Certified correlations of the spin-½ Heisenberg chain of linked isosceles triangles

Each cell n ∈ ℤ has spins aₙ, bₙ and cₙ of length ½ (ħ = 1), and

H = Σₙ [aₙ·bₙ + bₙ·cₙ + 2 aₙ·cₙ + 0.25 cₙ·aₙ₊₁].

Bound the mean of O = cₙ·aₙ₊₁, averaged over n, in every ground state, and then other correlations.

Bounds, including those on probabilities, are rounded outwards (lower ones down, upper ones up). Widths and probabilities come from the printed bounds.

The spectrum of O runs from −0.75 to 0.25. A matrix-product state of bond dimension χ = 48 has energy at most U = −1.503515 per cell. A ground state of H is a trial state for H + tΣₙO, so if that operator's energy is at least L(t), then t⟨O⟩ ≥ L(t) − U.

For t = 0.25, that operator is the sum of the translates of

K = a₂·b₂ + b₂·c₂ + 2 a₂·c₂ + 0.25 c₁·a₂ + 0.25 c₂·a₃.

The sectors of K begin at −1.533 for total spin ½, −1.506 for 3/2 and 1.125 for 5/2. The lowest is a root of 512λ³ + 704λ² − 392λ − 411. So ⟨O⟩ ≥ (−1.533 + 1.503515)/0.25 ≥ −0.118.

For t = −0.25, take

K = a₁·b₁ + b₁·c₁ + 2 a₁·c₁.

The cluster also holds a₂, which this operator leaves free but the sectors count. For total spin 0, with a₁ + b₁ of length 0 or 1, the matrix is [[−3/4, −√3/4], [−√3/4, −5/4]]. The sectors of K begin at −1.5 for total spin 0, −1.5 for 1 and 1 for 2. So ⟨O⟩ ≤ (−1.5 + 1.503515)/(−0.25) ≤ −0.014.

Averaged over translations, any state's density matrix on the consecutive sites a₁, b₁, c₁, a₂, b₂, c₂, a₃, b₃, c₃, a₄, b₄ (written a₁…b₄) has equal marginals on its first and last eight spins. Minimizing the energy over all such matrices, at round values of t picked with hindsight from the optimization below, gives:

t | L(t) | ⟨O⟩
−0.05 | −1.50226 | ≤ −0.0251
−0.02 | −1.502997 | ≤ −0.0259
−0.01 | −1.503269 | ≤ −0.0246
0.01 | −1.503851 | ≥ −0.0336
0.02 | −1.504161 | ≥ −0.0323
0.05 | −1.50517 | ≥ −0.0331

With t optimized for each side (in places only coarsely), and shown rounded, the interval closes as follows. Each row rests on separate certificates, which are not printed. Widths are fractions of the operator's spectral range.

best cluster tried of each length, by L(0) | L(0) | best t found (lower, upper) | ⟨O⟩ | width | time
a₁…a₂ | −1.5132 | 0.186, −0.229 | −0.214 to −0.014 | 20% | 0.1 s
c₁…a₃ | −1.5077 | 0.164, −0.179 | −0.113 to −0.016 | 9.7% | 0.06 s
a₁…c₂ | −1.5077 | 0.164, −0.179 | −0.113 to −0.016 | 9.7% | 0.1 s
a₁…a₃ | −1.50383 | 0.063, −0.067 | −0.042 to −0.022 | 2.0% | 0.1 s
a₁…b₃ | −1.50371 | 0.050, −0.052 | −0.039 to −0.023 | 1.6% | 0.2 s
a₁…c₃ | −1.50362 | 0.038, −0.039 | −0.036 to −0.024 | 1.2% | 0.4 s
a₁…a₄ | −1.503554 | 0.0246, −0.028 | −0.0322 to −0.0259 | 0.63% | 1 s
a₁…b₄ | −1.503554 | 0.0246, −0.028 | −0.0322 to −0.0259 | 0.63% | 7 s

Without any U, a₁…b₄ allows −0.75 to 0.25; with U = −0.62499 (χ = 1), −0.695 to 0.25; with U = −1.5013 (χ = 2), −0.054 to −0.005.

The same method bounds other means. The last two columns, from the density matrix that gives L(0) and from the trial state, are uncertified.

operator | spectral range | proved on a₁…b₄ | width | at L(0) | trial state
aₙ·bₙ | 1 | −0.0057 to 0.0042 | 0.99% | −0.0007 | −0.0007
aₙ·cₙ | 1 | −0.7480 to −0.7467 | 0.13% | −0.7474 | −0.7475
cₙ·aₙ₊₁ | 1 | −0.0322 to −0.0259 | 0.63% | −0.0291 | −0.0287
bₙ·aₙ₊₁ | 1 | −0.0049 to 0.0048 | 0.97% | −0.00003 | −0.0001
aₙ·aₙ₊₁ | 1 | 0.0249 to 0.0307 | 0.58% | 0.0278 | 0.0275
bₙ·bₙ₊₁ | 1 | −0.500 to −0.413 | 8.7% | −0.500 | −0.438
aₙ·bₙ₊₁ | 1 | −0.0040 to 0.0057 | 0.97% | 0.0009 | 0.0008
cₙ·aₙ₊₂ | 1 | −0.0072 to 0.0010 | 0.82% | −0.0032 | −0.0015
aₙ·aₙ₊₂ | 1 | −0.0010 to 0.0074 | 0.84% | 0.0032 | 0.0016

These averages over n have consequences. The spins aₙ and cₙ are entangled for at least some n, as −0.7467 < −0.25, the limit for separable states, and form a singlet with mean probability 99.6 to 99.8%. The spins bₙ and bₙ₊₁ are entangled for at least some n, as −0.413 < −0.25, and form a singlet with mean probability 66.3 to 75.0%. The signs of ⟨aₙ·bₙ⟩, ⟨bₙ·aₙ₊₁⟩, ⟨aₙ·bₙ₊₁⟩, ⟨cₙ·aₙ₊₂⟩ and ⟨aₙ·aₙ₊₂⟩ stay open.